Combining N-representability conditions on a budget: 8 electrons in 7 orbitals of oxirane with its C1–O bond stretched to 1.80 Å

Oxirane (C₂H₄O, SMILES C1CO1, with its heavy atoms numbered from the left), with its C1–O bond stretched from 1.39 to 1.80 Å. Its heavy atoms lie in the xy plane. Bond lengths in Å: C1–H4, C1–H5 1.07. We keep 8 electrons in 7 delocalized RHF/6-31G* orbitals, named by their main parts, and freeze the other 16. Filled in the mean field: 1 = σ(C1–H4) + σ(C1–H5), 2 = σ(C1–H4) − σ(C1–H5), 3 = p(C1) + p(O), 4 = pz(O). Empty: 5 = σ*(C1–O), 6 = σ*(C1–H4) + σ*(C1–H5), 7 = σ*(C1–H4) − σ*(C1–H5).

H = Σ h_pq E_pq + ½ Σ (pq|rs)(E_pq E_rs − δ_qr E_ps), where E_pq = a_p†a_q + b_p†b_q, and a and b annihilate up and down electrons. Our bounds are for this finite model, defined by these rounded integrals, with h_pq = h_qp, (pq|rs) = (qp|rs) = (rs|pq) and all others zero. Repulsion integrals under 15 were replaced by their mean field. All energies are in millihartree.
h11 = −3478, h22 = −3216, h33 = −3388, h44 = −3369, h55 = −3180, h66 = −2388, h77 = −2363, h13 = 92, h15 = −67, h16 = −333, h24 = −72, h27 = −292, h35 = −75, h47 = 67, h56 = −33
(11|11) = 589, (11|22) = 526, (11|33) = 308, (11|44) = 268, (11|55) = 457, (11|66) = 544, (11|77) = 522, (22|22) = 519, (22|33) = 310, (22|44) = 285, (22|55) = 435, (22|66) = 496, (22|77) = 522, (33|33) = 576, (33|44) = 573, (33|55) = 463, (33|66) = 279, (33|77) = 300, (44|44) = 717, (44|55) = 442, (44|66) = 245, (44|77) = 265, (55|55) = 564, (55|66) = 416, (55|77) = 451, (66|66) = 540, (66|77) = 510, (77|77) = 561
(12|12) = 143, (13|13) = 30, (15|15) = 47, (16|16) = 108, (17|17) = 50, (24|24) = 37, (25|25) = 18, (26|26) = 70, (27|27) = 112, (34|34) = 29, (35|35) = 110, (56|56) = 29, (57|57) = 19, (67|67) = 118
(11|13) = 42, (11|16) = 90, (11|24) = −63, (11|27) = 42, (11|35) = −91, (22|13) = 33, (22|15) = 17, (22|16) = 40, (22|24) = −56, (22|27) = 46, (22|35) = −73, (33|13) = −55, (33|16) = 36, (33|24) = 61, (33|27) = 42, (33|35) = 106, (33|47) = −21, (44|13) = −62, (44|16) = 17, (44|24) = 98, (44|27) = 28, (44|35) = 137, (44|47) = −25, (44|56) = 16, (55|13) = −16, (55|15) = 32, (55|16) = 97, (55|27) = 101, (55|35) = −21, (55|47) = −23, (66|13) = 44, (66|16) = 57, (66|24) = −62, (66|35) = −85, (77|13) = 34, (77|15) = 19, (77|16) = 44, (77|24) = −61, (77|27) = 62, (77|35) = −88
(12|14) = −34, (12|17) = −22, (12|23) = 21, (12|26) = −58, (12|46) = 15, (12|57) = 19, (12|67) = 115, (13|15) = −23, (13|24) = −24, (13|35) = −33, (13|56) = −20, (14|26) = 15, (14|67) = −28, (15|36) = −15, (15|56) = 32, (16|27) = 79, (16|35) = −34, (16|36) = 18, (16|47) = −18, (17|26) = 51, (17|67) = −40, (23|67) = 19, (24|35) = 47, (25|57) = 15, (26|46) = −18, (26|67) = −70, (27|35) = −28, (27|47) = −25, (46|67) = 18

What is the best lower bound on the energy E of the lowest singlet that we can find, if the conditions that we add to P, Q and G may cost 3000 in all? The variational 2-RDM (two-electron reduced density matrix) lower bound, or bootstrap, is a semidefinite program. Its unknowns are the one- and two-body moments (expectation values), and it minimizes ⟨H⟩ under conditions that the true state meets. The moments that it finds, the minimizer, need not be those of any state. They can be taken real, and averaged over spin rotations and the changes of orbitals' signs that leave H unchanged. We start with the sum rules ⟨N⟩ = 8, ⟨E_pq N⟩ = 8⟨E_pq⟩ and ⟨S²⟩ = 0, and with ⟨O†O⟩ ≥ 0 for every O that removes two electrons (the P condition), adds two (Q) or moves one (G).

For orbital 1, say, α1 = a1†a1, β1 = b1†b1, α1′ = 1 − α1, n1 = E11, m1 = 2 − n1, S1 is its spin, and z1, s1 and d1 project on zero, single and double occupation. A configuration lists the number of electrons in each orbital. The upper bound comes from a trial state, here the lowest singlet eigenvector, at −15946.827. Its main configurations, with their weights rounded down, are 2222000 96.3%, 2202200 1.4%, 1122011 0.54%, 2022002 0.33%, 0222020 0.27%, 2212100 0.25%. Numbers are computed in floating point unless they are called proved. Proved bounds are rounded outwards. Unproved energies and gains can be off by 1 in their last digit, as we round them so that they add up. Working uses the printed numbers, an expectation value given without working uses the unrounded moments, and a 0 may be a small number rounded.

P, Q and G give −15954.063, which leaves a gap of 7.236. We show a few of the moments, rounded, in units of 10⁻⁴. We mostly pick ones that differ a lot from the trial state's, or that a test below depends on.
moment | meaning | trial state | minimizer
m1n5 | holes in orbital 1 times electrons in σ*(C1–O) | 48 | 260
m1n7 | holes in orbital 1 times electrons in orbital 7 | 81 | 172
m2n6 | holes in orbital 2 times electrons in orbital 6 | 138 | 214
m2n7 | holes in orbital 2 times electrons in orbital 7 | 215 | 311
m3n5 | holes in orbital 3 times electrons in σ*(C1–O) | 640 | 726
n5n7 | electrons in σ*(C1–O) times electrons in orbital 7 | 17 | 177
E51² | a pair from orbital 1 to σ*(C1–O) | −478 | −1126
Against the trial state, the minimizer changes the terms of H that move no electrons by +8.85. Among the others, it saves most on moving a pair from orbital 1 to σ*(C1–O) (−3.05), then a pair from orbital 2 to orbital 7 (−2.28), then two electrons from orbitals 1 and 3 to σ*(C1–O) and orbital 6 (−1.79).
With K = n5 + n6 + n7 electrons excited, ⟨K(K − 1)⟩/⟨K⟩ would be 1 for double excitations alone. It is 1.01 in the trial state and 2.06 in the minimizer, whose excitations come in larger bunches.

Erdahl's T1 condition is ⟨O†O + OO†⟩ ≥ 0 for any sum O of products of three annihilators. The three-body terms cancel. T2 is like T1, but for products of a creator followed by two annihilators. The negative eigenvalues of the whole T1 matrix, over spin orbitals, add up to −1725 in those units, with most weight on products of the orbitals 135 (8%), 267 (7%), 156 (6%) and 157 (5%). Those of T2 add up to −9187, led by 3†16 (3%), 6†35 (3%), 5†35 (2%) and 1†35 (2%).

To find the numbered tests, we scan thousands of simple inequalities at the minimizer, and pick a few that it breaks, favouring short ones with a large estimated gain.

(1) An odd number of electrons in orbitals 2, 6 and 7 leaves a net spin. With Y = m2 − n6 − n7 + 1 and T = S2 + S6 + S7, Y + 2Tz is odd, so its square is at least 1, and averaging over rotations gives 3Y² + 4T² ≥ 3.
⟨Y²⟩ = ⟨1 + 3 m2 − n6 − n7 + 2 z2 + 2 d6 + 2 d7 − 2 m2n6 − 2 m2n7 + 2 n6n7⟩ = 10000 + 3(195) − 219 − 195 + 2(75) + 2(85) + 2(71) − 2(214) − 2(311) + 2(153) = 9889
⟨T²⟩ = ⟨¾ s2 + ¾ s6 + ¾ s7 + 2 S2·S6 + 2 S2·S7 + 2 S6·S7⟩ = ¾(45) + ¾(49) + ¾(54) + 2(11) + 2(−18) + 2(−31) = 35
⟨3Y² + 4T² − 3⟩ = 3(9889) + 4(35) − 30000 = −193, which is impossible. The trial state gives 53.

(2) This tests the amplitude for moving a pair from orbital 1 to σ*(C1–O) with the T1 operators u = a3a5b5, v = a1a6b6 and w = a1b1a3, writing (u,v) for ⟨u†v + vu†⟩.
(u,u) = ⟨α3α5β5 + α3′α5′β5′⟩ = ⟨½ m3 + d5 − ½ m3n5⟩ = ½(392) + 189 − ½(726) = 22
(v,v) = ⟨α1α6β6 + α1′α6′β6′⟩ = ⟨½ m1 + d6 − ½ m1n6⟩ = ½(211) + 85 − ½(315) = 33
(w,w) = ⟨α1β1α3 + α1′β1′α3′⟩ = ⟨1 − m1 − ½ m3 + z1 + ½ m1m3⟩ = 10000 − 211 − ½(392) + 76 + ½(180) = 9759
(u,v) = 0
(u,w) = ⟨a5†b5†b1a1⟩ = ⟨½ E51²⟩ = ½(−1126) = −563
(v,w) = ⟨−a6†b6†b1a3⟩ = ⟨−½ E61E63⟩ = −½(−637) = 318.5
For O = 15u − 7v + w, (O,O) = 225(22) + 49(33) + 9759 − 210(0) + 30(−563) − 14(318.5) = −5023, which is impossible. The trial state gives 4715.

(3) An odd number of electrons in orbitals 1, 3 and 5 leaves a net spin. With Y = m1 + m3 − n5 − 1 and T = S1 + S3 + S5, Y + 2Tz is odd, so 3Y² + 4T² ≥ 3.
⟨Y²⟩ = ⟨1 − m1 − m3 + 3 n5 + 2 z1 + 2 z3 + 2 d5 + 2 m1m3 − 2 m1n5 − 2 m3n5⟩ = 10000 − 211 − 392 + 3(420) + 2(76) + 2(163) + 2(189) + 2(180) − 2(260) − 2(726) = 9901
⟨T²⟩ = ⟨¾ s1 + ¾ s3 + ¾ s5 + 2 S1·S3 + 2 S1·S5 + 2 S3·S5⟩ = ¾(59) + ¾(67) + ¾(41) + 2(−31) + 2(10) + 2(−30) = 23.25
⟨3Y² + 4T² − 3⟩ = 3(9901) + 4(23.25) − 30000 = −204, which is impossible. The trial state gives 45.

(4) This tests the amplitude for moving two electrons from orbitals 2 and 6 to orbitals 1 and 7 with the T1 operators u = a1b5a7, v = a2b5a6 and w = a3b6a7.
(u,u) = ⟨α1β5α7 + α1′β5′α7′⟩ = ⟨½ m1 − ¼ m1n5 − ¼ m1n7 + ¼ n5n7 − ⅓ S1·S5 + ⅓ S1·S7 − ⅓ S5·S7⟩ = ½(211) − ¼(260) − ¼(172) + ¼(177) − ⅓(10) + ⅓(11) − ⅓(13) ≈ 38
(v,v) = ⟨α2β5α6 + α2′β5′α6′⟩ = ⟨½ m2 − ¼ m2n5 − ¼ m2n6 + ¼ n5n6 − ⅓ S2·S5 + ⅓ S2·S6 − ⅓ S5·S6⟩ = ½(195) − ¼(132) − ¼(214) + ¼(185) − ⅓(−6) + ⅓(11) − ⅓(−11) ≈ 67
(w,w) = ⟨α3β6α7 + α3′β6′α7′⟩ = ⟨½ m3 − ¼ m3n6 − ¼ m3n7 + ¼ n6n7 − ⅓ S3·S6 + ⅓ S3·S7 − ⅓ S6·S7⟩ = ½(392) − ¼(141) − ¼(151) + ¼(153) − ⅓(2) + ⅓(−7) − ⅓(−31) ≈ 169
(u,v) = ⟨a1†a7†a6a2⟩ = ⟨⅙ E12E76 − ⅙ E72E16⟩ = ⅙(−176) − ⅙(146) ≈ −54
(u,w) = ⟨a3†b6†b5a1⟩ = ⟨⅓ E31E65 + ⅙ E61E35⟩ = ⅓(211) + ⅙(−139) ≈ 47
(v,w) = 0
For O = 4u + 3v − w, (O,O) = 16(38) + 9(67) + 169 + 24(−54) − 8(47) − 6(0) = −292, which is impossible. The trial state gives 139.

Braces limit O to some orbitals. Three sets in braces give the orbitals for each of O's three factors. Doublet or quartet limits O to that spin.
A condition's cost is its number of Lagrange multipliers: one for an equation or inequality, and r(r + 1)/2 for each spin block with r rows, which makes 3724 for P, Q and G. Its least eigenvalue is that of its matrix at the current minimizer, in the moments' units, with a row for each distinct product of operators. Its gain is the rise in the bound when we add it and solve again.
These are the candidates, each tried on its own. Some come from the tests. The others are of types drawn at random, with any orbitals picked from many choices for a large estimated gain, at this minimizer or at the one with another candidate added.
condition | cost | least eigenvalue | gain
(a) (2) with any coefficients | 6 | −18 | 0.312
(b) (3) for every choice of orbitals | 35 | – | 0.075
(c) T1 on {1,2,3,5,6} | 875 | −43 | 1.515
(d) T1 on {1,3,5,6,7} | 875 | −43 | 1.339
(e) T1 on {1,3,6}{5,6,7}{1,2,3,6} | 981 | −39 | 2.085
(f) T1 on {1,2,6}{4,6,7}{1,2,3,6} | 981 | −23 | 1.484
(g) quartet T2 on {1,2,3,6,7} | 1275 | −38 | 2.744
(h) T1 on {1,6}{1,2,5,6}{3,4,5,6,7} | 1516 | −40 | 3.342

Do the gains add? We try some pairs.
conditions | cost | sum of their gains | gain together
(a) and (f) | 987 | 1.796 | 1.546
(a) and (h) | 1522 | 3.654 | 3.342
(b) and (d) | 910 | 1.414 | 1.382
(b) and (f) | 1016 | 1.559 | 1.491
(b) and (g) | 1310 | 2.819 | 2.744
(c) and (d) | 1750 | 2.854 | 1.598
(c) and (g) | 2150 | 4.259 | 3.293
(c) and (h) | 2391 | 4.857 | 3.566
(d) and (e) | 1856 | 3.424 | 2.428
(e) and (g) | 2256 | 4.829 | 3.439
(f) and (g) | 2256 | 4.228 | 3.079
(g) and (h) | 2791 | 6.086 | 4.064
Of these pairs, (g) and (h) overlap most, by 2.022. No pair gains much more than its parts.

These are all the combinations that fit the budget and leave no room for another candidate.
conditions | cost | sum of their gains | gain together
(a), (b), (c), (d) and (e) | 2772 | 5.326 | 2.510
(a), (b), (c), (d) and (f) | 2772 | 4.725 | 2.565
(a), (b), (c), (e) and (f) | 2878 | 5.471 | 3.121
(a), (b), (c) and (g) | 2191 | 4.646 | 3.293
(a), (b), (c) and (h) | 2432 | 5.244 | 3.566
(a), (b), (d), (e) and (f) | 2878 | 5.295 | 3.107
(a), (b), (d) and (g) | 2191 | 4.470 | 3.176
(a), (b), (d) and (h) | 2432 | 5.068 | 3.499
(a), (b), (e) and (g) | 2297 | 5.216 | 3.439
(a), (b), (e) and (h) | 2538 | 5.814 | 3.662
(a), (b), (f) and (g) | 2297 | 4.615 | 3.079
(a), (b), (f) and (h) | 2538 | 5.213 | 3.659
(a), (b), (g) and (h) | 2832 | 6.473 | 4.064
We keep (a), (b), (g) and (h). Adding up the separate gains would have made the same choice.

The gap is now 3.172. What is still wrong with the minimizer?
moment | meaning | trial state | minimizer
m2n5 | holes in orbital 2 times electrons in σ*(C1–O) | 23 | 179
m3n6 | holes in orbital 3 times electrons in orbital 6 | 29 | 147
n5n6 | electrons in σ*(C1–O) times electrons in orbital 6 | 25 | 179
E72² | a pair from orbital 2 to orbital 7 | −1176 | −1245
E51E63 | electrons from orbital 1 to σ*(C1–O) and from orbital 3 to orbital 6 | 192 | 499
Against the trial state, the minimizer changes the terms of H that move no electrons by +5.53. Among the others, it saves most on moving two electrons from orbitals 1 and 3 to σ*(C1–O) and orbital 6 (−1.06), then a pair from orbital 2 to orbital 7 (−0.78), then two electrons from orbital 1 and pz(O) to orbitals 6 and 7 (−0.77).
⟨K(K − 1)⟩/⟨K⟩ is 1.68, against 1.01 in the trial state.

The negative eigenvalues of T1 add up to −428, led by 157 (4%), 357 (4%), 257 (4%) and 467 (4%). Those of T2 add up to −2680, led by 5†35 (3%), 3†35 (3%), 5†36 (3%) and 2†16 (2%).

T2′ extends T2 by letting each of its two squares add its own single annihilators, on any of the same orbitals, to O.
Leaving out each addition in turn would lose 0.000, 0.000, 0.722 and 1.319. So (3) for every choice of orbitals, for one, could now be dropped. For comparison, P, Q and G would leave 1.197 with all of T1 at a cost of 6958, or 0.092 with all of T2′ at a cost of 74781.

For the conditions that we kept, the Lagrange multipliers write H as a constant plus terms with nonnegative expectation values (a sum-of-squares certificate, too long to print). Rounding them and the trial state, checking in exact arithmetic and rounding the result outwards proves −15950.000 ≤ E ≤ −15946.826.
Evaluating the certificate in the trial state shows where the remaining gap is, rounded so as to add up: 0.193 in P, 0.349 in Q, 1.161 in G, 0.569 in quartet T2 on {1,2,3,6,7} and 0.900 in T1 on {1,6}{1,2,5,6}{3,4,5,6,7}. The other conditions have under 0.001 each.